The mixture A₃B₂C in a three-dimensional trap, with Gaussian forces

Three bosons A of mass 6, two bosons B of mass 2 and one particle C of mass 1 move in ℝ³, each with p²/2m + ½mx² (ħ = ω = 1). A pair at distance r has V = −0.5 exp(−r²) for AA, V = 0.5 exp(−r²) for AB, V = −exp(−r²) for AC, V = −exp(−r²) for BB and V = −2 exp(−r²) for BC. E is the ground-state energy.

Bounds, including those on the pairs' levels, are rounded outwards (lower ones down, upper ones up). The gap and percentages come from the printed numbers.

The total mass is 18 + 4 + 1 = 23. Post's identity makes H − 3/2 a sum of pair terms ½wp² + ½kr² + V, with k = mm′/23 and w = (m + m′)²/(23mm′). Bazley's projection certifies their levels.
pair | number | k | w | √(wk) | first order | level ≥
AA | 3 | 36/23 | 4/23 | 0.5217 | 0.7826 − 0.3248 | 0.4486
AB | 6 | 12/23 | 16/69 | 0.3478 | 0.5217 + 0.2324 | 0.7324
AC | 3 | 6/23 | 49/138 | 0.3043 | 0.4565 − 0.3136 | 0.0585
BB | 1 | 4/23 | 4/23 | 0.1739 | 0.2609 − 0.3536 | −0.2297
BC | 2 | 2/23 | 9/46 | 0.130435 | 0.1957 − 0.5060 | −0.8458
So E ≥ 1.5 + 3 × 0.4486 + 6 × 0.7324 + 3 × 0.0585 − 0.2297 − 2 × 0.8458 = 5.4944.

The internal kinetic energy of A₃ and B₂ can be reshared, since any normalized mix of pᵢ − P/N, pⱼ − P′/N′ and two species' relative momentum is conjugate to r, with P and P′ their total momenta. A share s from N bosons of total mass M gives like pairs w = 4s/M, and n unlike pairs √w = Σ√(s(N − 1)²/Mn) + √((M + M′)²/23MM′n). A gives 0.828 (was 18/23) to AA, 0.07 (was 4/23) to AB and 0.102 (was 1/23) to AC; B gives 0.219 (was 18/23) to AB, 0.363 (was 4/23) to BB and 0.418 (was 1/23) to BC (0.74 s to optimize).
pair | w, rounded down | √(wk) | first order | level ≥
AA | 0.828 × 2/9 ≥ 0.18400 | 0.53666 | 0.8050 − 0.3213 | 0.4745
AB | [√(0.07 × 1/27) + √(0.219 × 1/24) + √(121/2484)]² ≥ 0.13479 | 0.2652 | 0.3978 + 0.2699 | 0.6400
AC | [√(0.102 × 2/27) + √(361/1242)]² ≥ 0.39194 | 0.31976 | 0.4796 − 0.3012 | 0.0987
BB | 0.363 × 1 ≥ 0.36300 | 0.25126 | 0.3769 − 0.2616 | 0.0203
BC | [√(0.418 × 1/8) + √(25/184)]² ≥ 0.35663 | 0.1761 | 0.2642 − 0.3801 | −0.5347
Now E ≥ 1.5 + 3 × 0.4745 + 6 × 0.6400 + 3 × 0.0987 + 0.0203 − 2 × 0.5347 = 6.0105.

From above take exp(−½Σar²), with a = 1.8 for AA, 0.4 for AB, 0.44 for AC, 0.42 for BB and 0.37 for BC. A pair has ⟨r²⟩ = (3/2)R and ⟨exp(−r²)⟩ = (1 + R)^(−3/2), where R is its resistance in a network of conductances a. Modes within A have stiffness 3 × 1.8 + 2 × 0.4 + 1 × 0.44 = 6.64 and within B have stiffness 3 × 0.4 + 2 × 0.42 + 1 × 0.37 = 2.41. Energies are rounded up.
pair | R | (3/4)a(1/m + 1/m′) | (3/4)kR | ⟨V⟩ | all such pairs
AA | 2/6.64 ≈ 0.3012 | 0.4500 | 0.3536 | −0.3368 | 1.4004
AB | (2/3)/6.64 + (1/2)/2.41 + 1/2.874 ≈ 0.6558 | 0.2000 | 0.2567 | 0.2347 | 4.1484
AC | (2/3)/6.64 + 1/1.8856 ≈ 0.63074 | 0.3850 | 0.1235 | −0.4802 | 0.0849
BB | 2/2.41 ≈ 0.8299 | 0.3150 | 0.1083 | −0.4039 | 0.0194
BC | (1/2)/2.41 + 1/1.5916 ≈ 0.8358 | 0.4163 | 0.0546 | −0.8040 | −0.6662
With the centre of mass, E ≤ 6.4869.

So 6.0105 ≤ E ≤ 6.4869. The gap 0.4764 is 8.1% of the trial state's Σ|⟨V⟩| = 5.87, and resharing closed 52% of Post's. Gaussians of the unrounded widths overshoot the reshared levels by totals of 0.0014 for AA, 0.0333 for AB, 0.0319 for AC, 0.0122 for BB and 0.2107 for BC, leaving 0.1869 for the trial state's extra kinetic energy and rounding. Attraction wins, as E is below the free 9.

Changing only AB gives:
V for AB | A's share to AB | Post | reshared | upper
−0.5 exp(−r²) | 0.2 | 2.718 | 2.978 | 3.343
0.25 exp(−r²) | 0.1 | 4.895 | 5.335 | 5.758
exp(−r²) | 0.046 | 6.494 | 7.113 | 7.809